A particle in a wavy disc with the harmonics 3, 4 and 6

A hard wall follows (0.8ρ cos t, ρ sin t), with ρ = 1 + 0.05 cos 3t − 0.1 cos 4t + 0.02 cos 6t. Bound the lowest eigenvalue λ of the continuum −∇² inside.

Bounds, including those on the sums u and v, are rounded outwards (lower ones down, upper ones up). Percentages come from the printed bounds.

The area is 0.80516π, so Faber–Krahn gives λ ≥ 7.182. In polar coordinates, these two sums solve −∇²ψ = k²ψ exactly, for k = 2.72 and 2.85:

u = J₀(2.72r) + 0.04 J₁(2.72r) cos θ − 0.46 J₂(2.72r) cos 2θ + 0.31 J₃(2.72r) cos 3θ − 1.5 J₄(2.72r) cos 4θ + 0.26 J₅(2.72r) cos 5θ + 4.1 J₆(2.72r) cos 6θ
v = J₀(2.85r) + 0.1 J₁(2.85r) cos θ − 0.33 J₂(2.85r) cos 2θ + 0.16 J₃(2.85r) cos 3θ − 1.4 J₄(2.85r) cos 4θ + 0.49 J₅(2.85r) cos 5θ + 2.2 J₆(2.85r) cos 6θ

Along the part of the wall that symmetry doesn't repeat, with each term rounded to four decimals and left out if that gives zero:

t | r, θ | u on the wall | v on the wall
0° | 0.776, 0.0° | 0.1605 + 0.0227 − 0.1734 + 0.0456 − 0.0618 + 0.0024 + 0.0067 = 0.0027 | 0.1039 + 0.0554 − 0.1311 + 0.0263 − 0.0679 + 0.0055 + 0.0047 = −0.0032
15° | 0.803, 18.5° | 0.1192 + 0.0212 − 0.1439 + 0.0280 − 0.0191 − 0.0001 − 0.0029 = 0.0024 | 0.0617 + 0.0514 − 0.1085 + 0.0161 − 0.0210 − 0.0003 − 0.0020 = −0.0026
30° | 0.880, 35.8° | 0.0058 + 0.0169 − 0.0623 − 0.0183 + 0.0766 − 0.0042 − 0.0112 = 0.0033 | −0.0524 + 0.0401 − 0.0465 − 0.0105 + 0.0837 − 0.0097 − 0.0078 = −0.0031
45° | 0.964, 51.3° | −0.1072 + 0.0116 + 0.0466 − 0.0667 + 0.1171 − 0.0014 + 0.0139 = 0.0139 | −0.1631 + 0.0267 + 0.0343 − 0.0378 + 0.1271 − 0.0033 + 0.0096 = −0.0065
60° | 0.973, 65.2° | −0.1184 + 0.0077 + 0.1384 − 0.0729 + 0.0213 + 0.0054 + 0.0203 = 0.0018 | −0.1739 + 0.0175 + 0.1018 − 0.0412 + 0.0231 + 0.0125 + 0.0140 = −0.0462
75° | 0.904, 77.9° | −0.0271 + 0.0043 + 0.1846 − 0.0383 − 0.0694 + 0.0041 − 0.0047 = 0.0535 | −0.0850 + 0.0100 + 0.1372 − 0.0218 − 0.0757 + 0.0095 − 0.0033 = −0.0291
90° | 0.880, 90.0° | 0.0058 + 0.1978 − 0.0956 − 0.0136 = 0.0944 | −0.0524 + 0.1476 − 0.1044 − 0.0095 = −0.0187
105° | 0.973, 102.1° | −0.1189 − 0.0038 + 0.1948 + 0.0448 − 0.0888 − 0.0057 − 0.0071 = 0.0153 | −0.1744 − 0.0088 + 0.1432 + 0.0254 − 0.0963 − 0.0131 − 0.0049 = −0.1289
120° | 1.068, 114.8° | −0.2266 − 0.0063 + 0.1442 + 0.0872 + 0.0286 − 0.0081 + 0.0337 = 0.0527 | −0.2749 − 0.0135 + 0.1041 + 0.0488 + 0.0308 − 0.0186 + 0.0232 = −0.1001
135° | 1.028, 128.7° | −0.1836 − 0.0103 + 0.0482 + 0.0758 + 0.1440 + 0.0019 + 0.0197 = 0.0957 | −0.2355 − 0.0228 + 0.0351 + 0.0427 + 0.1555 + 0.0044 + 0.0136 = −0.0070
150° | 0.880, 144.2° | 0.0058 − 0.0169 − 0.0623 + 0.0183 + 0.0766 + 0.0042 − 0.0112 = 0.0145 | −0.0524 − 0.0401 − 0.0465 + 0.0105 + 0.0837 + 0.0097 − 0.0078 = −0.0429
165° | 0.745, 161.5° | 0.2081 − 0.0218 − 0.1318 − 0.0234 − 0.0147 + 0.0001 − 0.0019 = 0.0146 | 0.1528 − 0.0536 − 0.1000 − 0.0135 − 0.0162 + 0.0002 − 0.0013 = −0.0316
180° | 0.696, 180.0° | 0.2858 − 0.0233 − 0.1510 − 0.0348 − 0.0418 − 0.0014 + 0.0036 = 0.0371 | 0.2334 − 0.0578 − 0.1152 − 0.0202 − 0.0462 − 0.0033 + 0.0025 = −0.0068

A fine grid with a bound on the second derivative proves u ≥ 0.0015 and v ≤ −0.0020 on the whole wall. As v(0) = 1, a nodal domain of v lies inside, so λ ≤ 2.85² = 8.1225. If u were negative somewhere inside, that nodal domain would have the level 2.72², and so by Faber–Krahn an area of at least 0.7816π. For r ≤ 0.2, |Jₘ(x)| ≤ (x/2)ᵐ/m! gives u ≥ J₀(0.544) − 0.030 > 0. The remaining area 0.76516π is too small. So u is positive, and by Barta λ ≥ 2.72² = 7.3984. Linear programs for the coefficients, which must leave a margin for the gaps in the grid, give:

highest order | lower | upper | gap/upper | time
0 | 5.0 | 12.0 | 58% | 0.1 s
1 | 5.4 | 10.7 | 50% | 0.3 s
2 | 6.25 | 9.12 | 31% | 0.3 s
4 | 7.34 | 8.11 | 9.5% | 0.3 s
7 | 7.48 | 8.00 | 6.5% | 0.5 s
11 | 7.65 | 7.85 | 2.5% | 0.8 s
17 | 7.713 | 7.789 | 0.98% | 1.1 s

The best lower bound, 7.713, beats Faber–Krahn by 7.4%.